Spectral gap of a quantum graph with 14 vertices and 22 wires

The wires are AD, AL, BC, BD, CE, CF, DF, EG, EK, GJ, GM, HI, JK, KL, LM of length 1; AB, DH, EH, FN, GI, HM, IJ of length 3. The Hamiltonian is −d²/dx², with ψ continuous and outgoing slopes that add up to zero at each vertex, so λ₁ = 0. Bound the gap λ₂. Then enclose the next levels.

Bounds are rounded outwards (lower ones down, upper ones up). Percentages and ratios come from the printed bounds.

Cutting FN disconnects the graph, so rearrangement compares it only with an interval of the same length 36 (Nicaise): λ₂ ≥ π²/1296 ≥ 0.00761.

From above, take ψ linear on each wire, with A = 2, B = 3, C = 3, D = 3, E = −1, F = 5, G = −3, H = −3, I = −4, J = −3, K = −2, L = −1, M = −2, N = 12.

wire | ℓ | ∫ψ′² | ∫ψ | ∫ψ²
AB | 3 | 1/3 | 15/2 | 19
AD | 1 | 1 | 5/2 | 19/3
AL | 1 | 9 | 1/2 | 1
BC | 1 | 0 | 3 | 9
BD | 1 | 0 | 3 | 9
CE | 1 | 16 | 1 | 7/3
CF | 1 | 4 | 4 | 49/3
DF | 1 | 4 | 4 | 49/3
DH | 3 | 12 | 0 | 9
EG | 1 | 4 | −2 | 13/3
EH | 3 | 4/3 | −6 | 13
EK | 1 | 1 | −3/2 | 7/3
FN | 3 | 49/3 | 51/2 | 229
GI | 3 | 1/3 | −21/2 | 37
GJ | 1 | 0 | −3 | 9
GM | 1 | 1 | −5/2 | 19/3
HI | 1 | 1 | −7/2 | 37/3
HM | 3 | 1/3 | −15/2 | 19
IJ | 3 | 1/3 | −21/2 | 37
JK | 1 | 1 | −5/2 | 19/3
KL | 1 | 1 | −3/2 | 7/3
LM | 1 | 1 | −3/2 | 7/3
all | 36 | 75 | −3/2 | 1406/3

With its mean removed, λ₂ ≤ 75/(1406/3 − (−3/2)²/36) = 3600/22493 ≤ 0.1601.

On all such functions, ∫ψ′² − 0.15∫ψ² has the diagonal (2.083, 2.083, 2.85, 3.033, 3.033, 2.083, 3.033, 1.5, 1.317, 2.083, 2.85, 2.85, 2.083, 0.1833) and the off-diagonals −1.025 for ℓ = 1 and −0.4083 for ℓ = 3. Of its pivots 2.08, 2.00, 2.33, 1.61, 2.53, 0.399, 2.43, 0.676, −0.574, 3.09, 3.72, 2.94, 2.48, 0.017, one is negative, so these functions' gap exceeds 0.15. The rest of a general ψ vanishes at the vertices, adds its energy without a cross term, and costs at least π²/9. By Cauchy–Schwarz, 1/λ₂ ≤ 1/0.15 + 9/π², so λ₂ ≥ 0.1319. Dividing the wires into equal elements, the same two arguments give:

length | nodes | lower | upper | width/upper | time
1 | 28 | 0.1419 | 0.1440 | 1.5% | 2 ms
1/2 | 64 | 0.14220 | 0.14272 | 0.36% | 3 ms
1/4 | 136 | 0.14227 | 0.14240 | 0.091% | 10 ms
1/8 | 280 | 0.142288 | 0.142321 | 0.023% | 60 ms

On a wire of length ℓ, a solution of energy k² is fixed by its end values, which allows an exact count. The number of levels below k² is Σ⌊kℓ/π⌋ plus the number of negative Gaussian pivots of the vertex matrix with diagonal Σ cot kℓ and off-diagonals −1/sin kℓ.

Here every kℓ is below π, so only the pivots count.

k | pivots, A to N | count
0.37721 | 5.52, 5.30, 6.18, 4.25, 6.72, 1.05, 6.45, 1.64, −2.04, 7.52, 9.32, 7.52, 6.49, 6.9×10⁻⁵ | 1
0.37722 | 5.52, 5.30, 6.18, 4.25, 6.72, 1.05, 6.45, 1.64, −2.04, 7.52, 9.32, 7.52, 6.49, −5.7×10⁻⁶ | 2

The count alone gives 0.1422873 ≤ λ₂ ≤ 0.1422950, and its lower bound is 19 times the first one. The elements' best lower bound is sharper, so in all 0.142288 ≤ λ₂ ≤ 0.1422950.

The same count encloses the next levels, here beside Friedlander's lower bound (nπ/72)² and the levels ((n − 1)π/36)² of an interval, which are no bound in general.

n | Friedlander | interval | lower | upper
3 | 0.0171 | 0.0305 | 0.2876 | 0.2877
4 | 0.0304 | 0.0685 | 0.4268 | 0.4269
5 | 0.0475 | 0.122 | 0.5414 | 0.5415
6 | 0.0685 | 0.190 | 0.6634 | 0.6635
7 | 0.0932 | 0.274 | 0.8289 | 0.8290
8 | 0.121 | 0.373 | 0.8933 | 0.8934
9 | 0.154 | 0.487 | 1.027 | 1.028
10 | 0.190 | 0.617 | 1.356 | 1.357
11 | 0.230 | 0.762 | 1.731 | 1.732
12 | 0.274 | 0.921 | 1.836 | 1.837